Moment hierarchy for the transverse-field Ising ferromagnet on the honeycomb lattice, h = 2

Spins 1/2 with Pauli matrices X, Y, Z sit on the infinite honeycomb lattice. Its 2D cell has two sites (A1, A2), and A2(−1,0) is A2 shifted by (−1,0) cells. Each cell's three bonds are equivalent, with J = −1: A1–A2, A1–A2(−1,0), A1–A2(0,−1).
H = Σ J ZᵢZⱼ − h Σ Xᵢ counts each bond once, with h = 2. Bound the ground-state energy per site, e.

Bounds and proved ranges are rounded outwards (lower ends down, upper ends up). Gaps and percentages come from the printed numbers.

Let z be the mean of ⟨ZZ⟩ over the bonds and x that of ⟨X⟩ over the sites. Then e = −1.5 z − 2x. Squares give a first bound. Products are symmetrized, so that anticommuting strings cancel, and a string outside H is bounded by ±1.
Call A1 site 0 and A2, A2(−1,0), A2(0,−1) sites 1 to 3, with T₁ = Z₀Z₁+Z₀Z₂+Z₀Z₃ and T₂ = X₀. For V = −1.25 + 0.25 T₁ + T₂,
  0 ≤ V² = 1.5625 − 0.625 T₁ − 2.5 T₂ + 0.0625 T₁² + 0.5 T₁T₂ + T₂².
On average T₁ = 3z, T₂ = x, T₁² ≤ 9, T₁T₂ = 0 and T₂² = 1, so −1.875 z − 2.5 x ≥ −3.125.
Multiplying by 0.8 gives e ≥ −2.5000.

Any state bounds e from above. These repeat a unit along the given cell vectors, perhaps with commuting or disjoint gates on top, so that interval arithmetic can evaluate them on the infinite lattice.
optimized unit | repeated by | e ≤
two unentangled spins | (1,0) (0,1) | −2.1666
two spins with 3 commuting gates exp(−iθSᶻSᶻ), one a bond, in local axes | (1,0) (0,1) | −2.2052
one 16-site cluster | (3,−2) (1,2) | −2.1987
one 16-site cluster joined by four 4-site gates | (3,−2) (1,2) | −2.2116

The matrix ⟨P†Q⟩ over any list of operators is positive semidefinite in every state. A ground state averaged over symmetries keeps its energy, so entries can be equated under translations and 12 point operations, and many vanish or coincide by spin symmetries and time reversal. Optimizing over the remaining entries, or moments, is a semidefinite program, whose dual certificate is verified in interval arithmetic. The list is centred on A1, with 1 included, and reach is the sum of an operator's sites' distances from the centre, in bonds. For example, with A1, A2, A2(−1,0), A2(0,−1) as sites 0 to 3, the matrix's real part includes
P \ Q | Z₀ | Z₁ | Z₂ | Z₃ | iY₀
Z₀ | 1 | z | z | z | x
Z₁ | z | 1 | ⟨Z₁Z₂⟩ | ⟨Z₁Z₂⟩ | 0
Z₂ | z | ⟨Z₁Z₂⟩ | 1 | ⟨Z₁Z₂⟩ | 0
Z₃ | z | ⟨Z₁Z₂⟩ | ⟨Z₁Z₂⟩ | 1 | 0
iY₀ | x | 0 | 0 | 0 | 1

rung | operators added (how many) | moments | e ≥ | relative gap to −2.2116 | uncertified z, x | seconds
1 | X, Y, Z to reach 1 (12); H's own bond strings to reach 1 (3) | 8 | −2.3325 | 5.5% | 0.53, 0.77 | <0.1
2 | X, Y, Z to reach 5 (138); H's own bond strings to reach 9 (57) | 156 | −2.2501 | 1.7% | 0.50, 0.75 | 0.2
3 | other Pauli strings on bonds to reach 3 (72) | 377 | −2.2260 | 0.65% | 0.45, 0.77 | 0.5
4 | products of spins two steps apart to reach 2 (81) | 776 | −2.2235 | 0.54% | 0.45, 0.78 | 1
5 | three-spin products to reach 2 (81) | 1325 | −2.2221 | 0.47% | 0.44, 0.78 | 2
6 | X, Y, Z to reach 7 (255); H's own bond strings to reach 11 (81); other Pauli strings on bonds to reach 5 (168); products of spins two steps apart to reach 4 (243); three-spin products to reach 3 (243) | 4821 | −2.2188 | 0.33% | 0.44, 0.78 | 48
Three-spin products live on connected triples.

Starting from rung 5's −2.2221, each group of operators is either dropped or extended by one shell, and the extensions' gains were used to choose rung 6:
operators | e ≥ if dropped | next reach (how many) | moments | e ≥ if extended
X, Y, Z | −2.2394 | 6 (192) | 1663 | −2.2210
H's own bond strings | −2.2221 | 11 (81) | 1495 | −2.2221
other Pauli strings on bonds | −2.2243 | 5 (168) | 1832 | −2.2212
products of spins two steps apart | −2.2230 | 4 (243) | 2217 | −2.2213
three-spin products | −2.2235 | 3 (243) | 1639 | −2.2212
Dropping X, Y, Z costs most, 0.0173 or 165% of that rung's gap. Of the extensions that were run, that of X, Y, Z gains most, 0.0011 or 10% of that rung's gap. Adding other Pauli strings on bonds gained 0.0241 at first, but only 0.0022 of that is lost by dropping them now.

Rung 6 raises the −2.5000 worked out above to −2.2188, with a separate certificate that isn't printed. So −2.2188 ≤ e ≤ −2.2116, which is 0.0450 to 0.0522 below the unentangled state's −2.1666. Quantum Monte Carlo on 968 sites at temperature 1/10 gives an uncertified −2.2144 ± 0.0005. Minimizing and maximizing a mean under rung 5 and e ≤ −2.2116 bounds it too.
symmetry-averaged mean | rung 6, uncertified | best trial state | proved range
z | 0.438 | 0.452 | 0.306 to 0.570
x | 0.781 | 0.767 | 0.678 to 0.877
ZZ on A1–A1(1,0) (2 steps) | 0.348 | not run | 0.171 to 0.520
ZZ on A1–A2(1,−1) (3 steps) | 0.330 | not run | 0.136 to 0.515
ZZ on A1–A2(1,0) (3 steps) | 0.317 | not run | 0.114 to 0.508
ZZ on A1–A1(1,1) (4 steps) | 0.310 | not run | 0.100 to 0.507
ZZ on A1–A1(2,0) (4 steps) | 0.305 | not run | not run

At other values of h, rung 5 and a state with commuting gates, its repeating unit and angles chosen afresh for each row, give these bounds, beside the rung's uncertified means:
h | e ≥ | e ≤ | relative gap | z | x | ZZ on A1–A1(1,0)
0.5 | −1.5419 | −1.5418 | 0.0065% | 0.97 | 0.17 | 0.97
1 | −1.6697 | −1.6689 | 0.048% | 0.88 | 0.35 | 0.88
1.5 | −1.8917 | −1.8868 | 0.26% | 0.71 | 0.55 | 0.69
2.5 | −2.6578 | −2.6407 | 0.65% | 0.23 | 0.93 | 0.09
3 | −3.1287 | −3.1194 | 0.30% | 0.18 | 0.95 | 0.05
4 | −4.0951 | −4.0913 | 0.093% | 0.13 | 0.98 | 0.03